Order of two Bloch levels at Γ in a square lattice with plane group p4

A particle in the infinite continuum has H = −∇² + V, with

V = 0.4 C₁ − 0.6 C₂ + 0.3 C₃
C₁ = cos x + cos y
C₂ = cos x cos y
C₃ = cos(2x − y) + cos(x + 2y)

Lengths are in units of a/2π and energies of (2πħ/a)²/2m, for a square of side a. Reciprocal vectors G = (h, j) have integer entries, and |G|² = h² + j².

At Bloch vector k = (0, 0), sector A is odd under (x, y) → (−y, x). Sector B is even under (−y, x). Bound their lowest levels, E_A and E_B, and Δ = E_B − E_A.

Bounds are rounded outwards (lower ones down, upper ones up). Percentages and bounds on Δ come from the printed numbers.

Term by term, V ≥ v = −(0.4×2 + 0.6×1 + 0.3×2) = −2.

Sector A has symmetrized waves of kinetic energy 1, 2, 4, …, of which nine are needed.

function | kinetic energy t | mean square
f₁ = cos x − cos y | 1 | 1
f₂ = sin x sin y | 2 | 1/4
f₃ = cos 2x − cos 2y | 4 | 1
f₄ = cos(2x + y) − cos(x − 2y) | 5 | 1
f₅ = cos(2x − y) − cos(x + 2y) | 5 | 1
f₆ = sin 2x sin 2y | 8 | 1/4
f₇ = cos 3x − cos 3y | 9 | 1
f₈ = cos(3x − y) − cos(x + 3y) | 10 | 1
f₉ = cos(3x − 2y) − cos(2x + 3y) | 13 | 1

C₁f₁ = (1/2) f₃
C₂f₁ = −(1/2) f₁ + (1/4) f₄ + (1/4) f₅
C₃f₁ = f₂ − (1/2) f₃ − f₆ + (1/2) f₈
Vf₁ = 0.3 f₁ + 0.3 f₂ + 0.05 f₃ − 0.15 f₄ − 0.15 f₅ − 0.3 f₆ + 0.15 f₈
C₁f₂ = −(1/4) f₄ + (1/4) f₅
C₂f₂ = (1/4) f₆
C₃f₂ = (1/4) f₁ + (1/4) f₄ − (1/4) f₇ + (1/4) f₉
Vf₂ = 0.075 f₁ − 0.025 f₄ + 0.1 f₅ − 0.15 f₆ − 0.075 f₇ + 0.075 f₉

So f₁ has energy θ = 1 + 0.3 = 1.3, and squared couplings (after normalization) w₂ = 0.3²/4 = 0.0225, w₃ = 0.05² = 0.0025, w₄ = 0.15² = 0.0225, w₅ = 0.15² = 0.0225, w₆ = 0.3²/4 = 0.0225 and w₈ = 0.15² = 0.0225. Orthogonal to f₁ and f₂, H ≥ t + v ≥ 4 − 2 = 2. So E = 1.22 is a lower bound if the Schur complement of H − E on f₁ and f₂ is nonnegative. Each other function lowers that by at most the product of its couplings over t + v − E, which leaves [[a, b], [b, c]], with
a = 0.08 − 0.0025/0.78 − 0.045/1.78 − 0.0225/4.78 − 0.0225/6.78 ≥ 0.043
c = 0.195 − 0.010625/1.78 − 0.005625/4.78 − 0.005625/5.78 − 0.005625/9.78 ≥ 0.186
|b| = |0.075 + 0.01125/1.78 − 0.01125/4.78| ≤ 0.079
As a > 0 and ac ≥ b², E_A ≥ 1.22. From above, f₁ + u f₂ has energy (1.3 + 0.15 u + 0.5 u²)/(1 + 0.25 u²), and u = −0.41 gives E_A ≤ 1.27.

Sector B starts at t = 0, 1, 2, …, of which eight are needed.

function | t | mean square
g₁ = 1 | 0 | 1
g₂ = cos x + cos y | 1 | 1
g₃ = cos x cos y | 2 | 1/4
g₄ = cos 2x + cos 2y | 4 | 1
g₅ = cos(2x + y) + cos(x − 2y) | 5 | 1
g₆ = cos(2x − y) + cos(x + 2y) | 5 | 1
g₇ = cos 2x cos 2y | 8 | 1/4
g₈ = cos(3x − y) + cos(x + 3y) | 10 | 1

C₁g₁ = g₂
C₂g₁ = g₃
C₃g₁ = g₆
Vg₁ = 0.4 g₂ − 0.6 g₃ + 0.3 g₆
C₁g₂ = g₁ + 2 g₃ + (1/2) g₄
C₂g₂ = (1/2) g₂ + (1/4) g₅ + (1/4) g₆
C₃g₂ = g₃ + (1/2) g₄ + g₇ + (1/2) g₈
Vg₂ = 0.4 g₁ − 0.3 g₂ + 1.1 g₃ + 0.35 g₄ − 0.15 g₅ − 0.15 g₆ + 0.3 g₇ + 0.15 g₈

Here θ = 0, and w₂ = 0.4² = 0.16, w₃ = 0.6²/4 = 0.09 and w₆ = 0.3² = 0.09. Keeping g₁ and g₂, with E = −0.67 below 2 − 2:
a = 0.67 − 0.09/0.67 − 0.09/3.67 ≥ 0.511
c = 1.37 − 0.3025/0.67 − 0.1225/2.67 − 0.045/3.67 − 0.0225/6.67 − 0.0225/8.67 ≥ 0.854
|b| = |0.4 + 0.165/0.67 + 0.045/3.67| ≤ 0.659
As a > 0 and ac ≥ b², E_B ≥ −0.67. From above, g₁ + u g₂ has energy (0.8 u + 0.7 u²)/(1 + u²), and u = −0.45 gives E_B ≤ −0.18.

So far −1.94 ≤ Δ ≤ −1.4, which already puts B lower. Now let P project on a sector's n functions of least kinetic energy, listed above or not. Ritz's upper bound ignores the rest. Schur's lower bound keeps the couplings to them, but lowers V to −2 among them. Aronszajn's lowers W = V + 2 ≥ 0 to WP(PWP)⁻¹PW, and also bounds the second level, which Temple's inequality needs.

sector | n | Ritz (upper) | Schur | Aronszajn | Temple | (upper − best lower)/splitting | time
A | 1 | 1.30 | −0.02 | −0.01 | no bound | 82% | 3 ms
A | 3 | 1.269 | 1.230 | 1.231 | 1.138 | 2.4% | 3 ms
A | 7 | 1.2521 | 1.2482 | 1.2483 | 1.2174 | 0.24% | 3 ms
A | 17 | 1.24911184 | 1.24911130 | 1.24911130 | 1.24909456 | 3.4×10⁻⁵% | 4 ms
B | 1 | 0.00 | −1.16 | −1.08 | no bound | 68% | 3 ms
B | 3 | −0.296 | −0.373 | −0.364 | −0.533 | 4.3% | 3 ms
B | 7 | −0.3453 | −0.3477 | −0.3476 | −0.3634 | 0.14% | 4 ms
B | 16 | −0.347305 | −0.347317 | −0.347317 | −0.347503 | 0.00075% | 4 ms

Hence −1.59642884 ≤ Δ ≤ −1.59641630, and B is lower. Among all the levels at this k (uncertified), E_A is band 5 and E_B is band 1.

First-order perturbation theory gives Δ = −1.3. Second order gives 1.3 − 0.0225/1 − 0.0025/3 − 0.045/4 − 0.0225/7 − 0.0225/9 ≈ 1.2597 for A, which is provably too high, by about 0.66% of |Δ|. For B it gives 0 − 0.16/1 − 0.09/2 − 0.09/5 ≈ −0.2230, which is provably too high, by about 7.8% of |Δ|.

Against E_B ≈ −0.347315 (from a more precise calculation), at n = 7 the Ritz value, −0.345394, is 0.001921 too high and the Schur bound, −0.347681, is 0.000366 too low. The omitted part of the state has mean kinetic energy 10 and mean potential −0.5 (uncertified), where the bound assumes −2. Giving every omitted function the least of their kinetic energies, 9, makes the Schur bound −0.348037, which multiplies its error by 2.0.